Ground-state bootstrap of a Fermi–Pasta–Ulam–Tsingou chain with fixed ends

On the whole of ℝ⁴, with ħ = 1, H = ½(p_x² + p_y² + p_z² + p_w²) + V and
  V = 0.5[x² + (y − x)² + (z − y)² + (w − z)² + w²] + [x⁴ + (y − x)⁴ + (z − y)⁴ + (w − z)⁴ + w⁴].
Bound the ground energy E₀ on both sides.

Bounds, including derived ones, are rounded outwards (lower ones down, upper ones up). Widths and growth factors come from the printed numbers, and keep two significant digits.

Expanded, V = 2x⁴ − 4x³y + 6x²y² − 4xy³ + 2y⁴ − 4y³z + 6y²z² − 4yz³ + 2z⁴ − 4z³w + 6z²w² − 4zw³ + 2w⁴ + x² − xy + y² − yz + z² − zw + w². The ground state is invariant under (x, y, z, w) → (−x, −y, −z, −w) and (x, y, z, w) → (w, z, y, x). The partial derivatives of V are
  V_x = 8x³ − 12x²y + 12xy² − 4y³ + 2x − y
  V_y = −4x³ + 12x²y − 12xy² + 8y³ − 12y²z + 12yz² − 4z³ − x + 2y − z
  V_z = −4y³ + 12y²z − 12yz² + 8z³ − 12z²w + 12zw² − 4w³ − y + 2z − w
  V_w = −4z³ + 12z²w − 12zw² + 8w³ − z + 2w
Stationarity, ⟨[H, O]⟩ = 0, gives
  O = xp_x: ⟨p_x²⟩ = 8⟨x⁴⟩ − 12⟨x³y⟩ + 12⟨x²y²⟩ − 4⟨xy³⟩ + 2⟨x²⟩ − ⟨xy⟩
  O = yp_y: ⟨p_y²⟩ = −4⟨x³y⟩ + 12⟨x²y²⟩ − 12⟨xy³⟩ + 8⟨y⁴⟩ − 12⟨y³z⟩ + 12⟨y²z²⟩ − 4⟨yz³⟩ − ⟨xy⟩ + 2⟨y²⟩ − ⟨yz⟩
  O = xp_y − yp_x: −4⟨x⁴⟩ + 4⟨x³y⟩ − 4⟨xy³⟩ − 12⟨xy²z⟩ + 12⟨xyz²⟩ − 4⟨xz³⟩ + 4⟨y⁴⟩ − ⟨x²⟩ − ⟨xz⟩ + ⟨y²⟩ = 0
  O = xp_z − zp_x: −8⟨x³z⟩ + 12⟨x²yz⟩ − 4⟨xy³⟩ − 12⟨xyz²⟩ + 8⟨xz³⟩ − 12⟨xz²w⟩ + 12⟨xzw²⟩ − 4⟨xw³⟩ + 4⟨y³z⟩ − ⟨xy⟩ − ⟨xw⟩ + ⟨yz⟩ = 0
  O = yp_w − wp_y: 4⟨x³w⟩ − 12⟨x²yw⟩ + 12⟨xy²w⟩ − 8⟨y³w⟩ + 12⟨y²zw⟩ − 4⟨yz³⟩ − 12⟨yzw²⟩ + 8⟨yw³⟩ + 4⟨z³w⟩ + ⟨xw⟩ − ⟨yz⟩ + ⟨zw⟩ = 0
  O = zp_w − wp_z: 4⟨y³w⟩ − 12⟨y²zw⟩ + 12⟨yz²w⟩ − 4⟨z⁴⟩ + 4⟨z³w⟩ − 4⟨zw³⟩ + 4⟨w⁴⟩ + ⟨yw⟩ − ⟨z²⟩ + ⟨w²⟩ = 0
So E₀ = ⟨ε⟩, with ε = 6x⁴ − 12x³y + 18x²y² − 12xy³ + 6y⁴ − 12y³z + 18y²z² − 12yz³ + 6z⁴ − 12z³w + 18z²w² − 12zw³ + 6w⁴ + 2x² − 2xy + 2y² − 2yz + 2z² − 2zw + 2w².

Every state has ⟨O†O⟩ ≥ 0, and the ground state also has ⟨O†[H, O]⟩ ≥ 0, as O cannot lower its energy. For O = ∂_x + W, with a polynomial W, these are ⟨P⟩ ≥ 0 and ⟨N⟩ ≥ 0, where
  P = xV_x + W² − W_x, N = ½V_xx − 2WV_x + 0.5|∇W|², and likewise in the other variables.

From below:
  O = ∂_x + 2.1x − 0.6y − 0.1z: P₁ = 8x⁴ − 12x³y + 12x²y² − 4xy³ + 6.41x² − 3.52xy − 0.42xz + 0.36y² + 0.12yz + 0.01z² − 2.1
  O = ∂_y − 0.6x + 2.1y − 0.7z − 0.1w: P₂ = −4x³y + 12x²y² − 12xy³ + 8y⁴ − 12y³z + 12y²z² − 4yz³ + 0.36x² − 3.52xy + 0.84xz + 0.12xw + 6.41y² − 3.94yz − 0.42yw + 0.49z² + 0.14zw + 0.01w² − 2.1
  O = ∂_z − 0.1x − 0.7y + 2.1z − 0.6w: P₃ = −4y³z + 12y²z² − 12yz³ + 8z⁴ − 12z³w + 12z²w² − 4zw³ + 0.01x² + 0.14xy − 0.42xz + 0.12xw + 0.49y² − 3.94yz + 0.84yw + 6.41z² − 3.52zw + 0.36w² − 2.1
  O = ∂_w − 0.1y − 0.6z + 2.1w: P₄ = −4z³w + 12z²w² − 12zw³ + 8w⁴ + 0.01y² + 0.12yz − 0.42yw + 0.36z² − 3.52zw + 6.41w² − 2.1
  ε − 0.5P₁ − 0.5P₂ − 0.5P₃ − 0.5P₄ = 2x⁴ − 4x³y + 6x²y² − 4xy³ + 2y⁴ − 4y³z + 6y²z² − 4yz³ + 2z⁴ − 4z³w + 6z²w² − 4zw³ + 2w⁴ − 1.39x² + 1.45xy − 0.12xw − 1.635y² + 1.82yz − 1.635z² + 1.45zw − 1.39w² + 4.2
This is 3.46 plus a sum of squares, whose exact Gram matrix has size 11.
Hence E₀ ≥ 3.46.

From above:
  O = ∂_x + 3.7x − 0.1y − 0.1z − 0.1w: N₅ = −59.2x⁴ + 90.4x³y + 1.6x³z + 1.6x³w − 91.2x²y² − 2.4x²yz − 2.4x²yw + 32xy³ + 2.4xy²z + 2.4xy²w − 0.8y⁴ − 0.8y³z − 0.8y³w − 2.8x² − 4.2xy + 0.4xz + 0.4xw + 5.8y² − 0.2yz − 0.2yw + 7.86
  O = ∂_y − 0.1x + 3.8y − 0.1z − 0.1w: N₆ = −0.8x⁴ + 32.8x³y − 0.8x³z − 0.8x³w − 93.6x²y² + 2.4x²yz + 2.4x²yw + 92.8xy³ − 4.8xy²z − 2.4xy²w + 2.4xyz² − 0.8xz³ − 60.8y⁴ + 92.8y³z + 1.6y³w − 93.6y²z² − 2.4y²zw + 32.8yz³ + 2.4yz²w − 0.8z⁴ − 0.8z³w + 5.8x² − 4xy − 0.4xz − 0.2xw − 3.2y² − 4yz + 0.4yw + 5.8z² − 0.2zw + 8.235
  O = ∂_z − 0.1x − 0.1y + 3.8z − 0.1w: N₇ = −0.8xy³ + 2.4xy²z − 2.4xyz² + 1.6xz³ − 2.4xz²w + 2.4xzw² − 0.8xw³ − 0.8y⁴ + 32.8y³z − 0.8y³w − 93.6y²z² + 2.4y²zw + 92.8yz³ − 4.8yz²w + 2.4yzw² − 0.8yw³ − 60.8z⁴ + 92.8z³w − 93.6z²w² + 32.8zw³ − 0.8w⁴ − 0.2xy + 0.4xz − 0.2xw + 5.8y² − 4yz − 0.4yw − 3.2z² − 4zw + 5.8w² + 8.235
  O = ∂_w − 0.1x − 0.1y − 0.1z + 3.7w: N₈ = −0.8xz³ + 2.4xz²w − 2.4xzw² + 1.6xw³ − 0.8yz³ + 2.4yz²w − 2.4yzw² + 1.6yw³ − 0.8z⁴ + 32z³w − 91.2z²w² + 90.4zw³ − 59.2w⁴ − 0.2xz + 0.4xw − 0.2yz + 0.4yw + 5.8z² − 4.2zw − 2.8w² + 7.86
  −ε − 0.14N₅ − 0.15N₆ − 0.15N₇ − 0.14N₈ = 2.408x⁴ − 5.576x³y − 0.104x³z − 0.104x³w + 8.808x²y² − 0.024x²yz − 0.024x²yw − 6.28xy³ + 0.024xy²z + 0.024xy²w − 0.008xz³ + 0.024xz²w − 0.024xzw² − 0.104xw³ + 3.352y⁴ − 6.728y³z − 0.008y³w + 10.08y²z² − 6.728yz³ + 0.024yz²w − 0.024yzw² − 0.104yw³ + 3.352z⁴ − 6.28z³w + 8.808z²w² − 5.576zw³ + 2.408w⁴ − 2.478x² + 3.218xy − 0.028xz − 0.052xw − 3.202y² + 3.256yz − 0.028yw − 3.202z² + 3.218zw − 2.478w² − 4.6713
This is −6.4 plus a sum of squares, whose exact Gram matrix has size 11.
Hence E₀ ≤ 6.4.

Give weight 1 to x, y, z and w and weight 2 to each momentum. Both conditions, for all O up to a total weight, and stationarity, for products of two such O, form a semidefinite program in the moments. Its least and greatest ⟨H⟩ bound E₀, and its duals are checked exactly. The width between the bounds is relative to the zero-point energy, E₀ − min V ≈ 4.37.

constraints | free moments | lower | upper | width | seconds
⟨V⟩ with position moments only | 25 | 0 | none | — | 0.04
weight 2, without ⟨O†[H, O]⟩ ≥ 0 | 23 | 3.52 | none | — | 0.06
weight 2 (19 operators) | 23 | 3.52 | 5.78 | 0.52 | 0.1
weight 3 (55 operators) | 79 | 4.3611 | 4.431 | 0.016 | 0.7
weight 4 (140 operators) | 209 | 4.366052 | 4.36673 | 1.6×10⁻⁴ | 12

Trial states give E₀ ≤ 4.81 (Hartree product) and E₀ ≤ 4.366081 (15 oscillator states a variable). The bootstrap's upper bound passes the first at weight 3.

With constraints left out at weight 3, each bound's distance from the opposite end of the best interval, [4.366052, 4.366081], grows by the factor in brackets:

restriction | lower | upper
no O above weight 2 mixes variables | 4.01 (×71) | 4.89 (×8.1)
no O above weight 2 mixes three variables | 4.3603 (×1.2) | 4.431 (×1.0)
⟨O†O⟩ only without momenta | 2.08 (×460) | 5.46 (×17)
⟨O†O⟩ only to weight 2 | 3.52 (×170) | 5.78 (×22)
no O of weight 3 acts on y or z | 3.84 (×110) | 5.31 (×15)

The same constraints bound other means. The further columns are uncertified.

mean of | certified at weight 3 | a loose optimum at weight 2, without ⟨O†[H, O]⟩ ≥ 0 | Hartree product state
x² | [0.2128, 0.2201] | 0.28 | 0.18
y² | [0.238, 0.250] | 0.32 | 0.16
xy | [0.0784, 0.0857] | 0.11 | 0 within 10⁻⁴
yw | [0.0404, 0.0475] | 0.059 | 0 within 10⁻⁴
x⁴ | [0.1319, 0.1390] | 0.079 | 0.089
p_x² | [1.332, 1.358] | 1.04 | 1.41

The covariance of x and y is in [0.0784, 0.0857], so they are correlated. O = 0.7x + y + z + 0.7w − 0.04x³ − 0.06x²y − 0.01x²z − 0.01yw² − 0.06zw² − 0.04w³ has zero mean, ⟨O[H, O]⟩ ≤ 1.4151 and ⟨O²⟩ ≥ 1.1702, so E₁ − E₀ ≤ 1.210 (diagonalization gives 1.176). The variance of x is at least 0.212, so the dipole sum rule makes its polarizability at least 4 × 0.212² ≥ 0.179.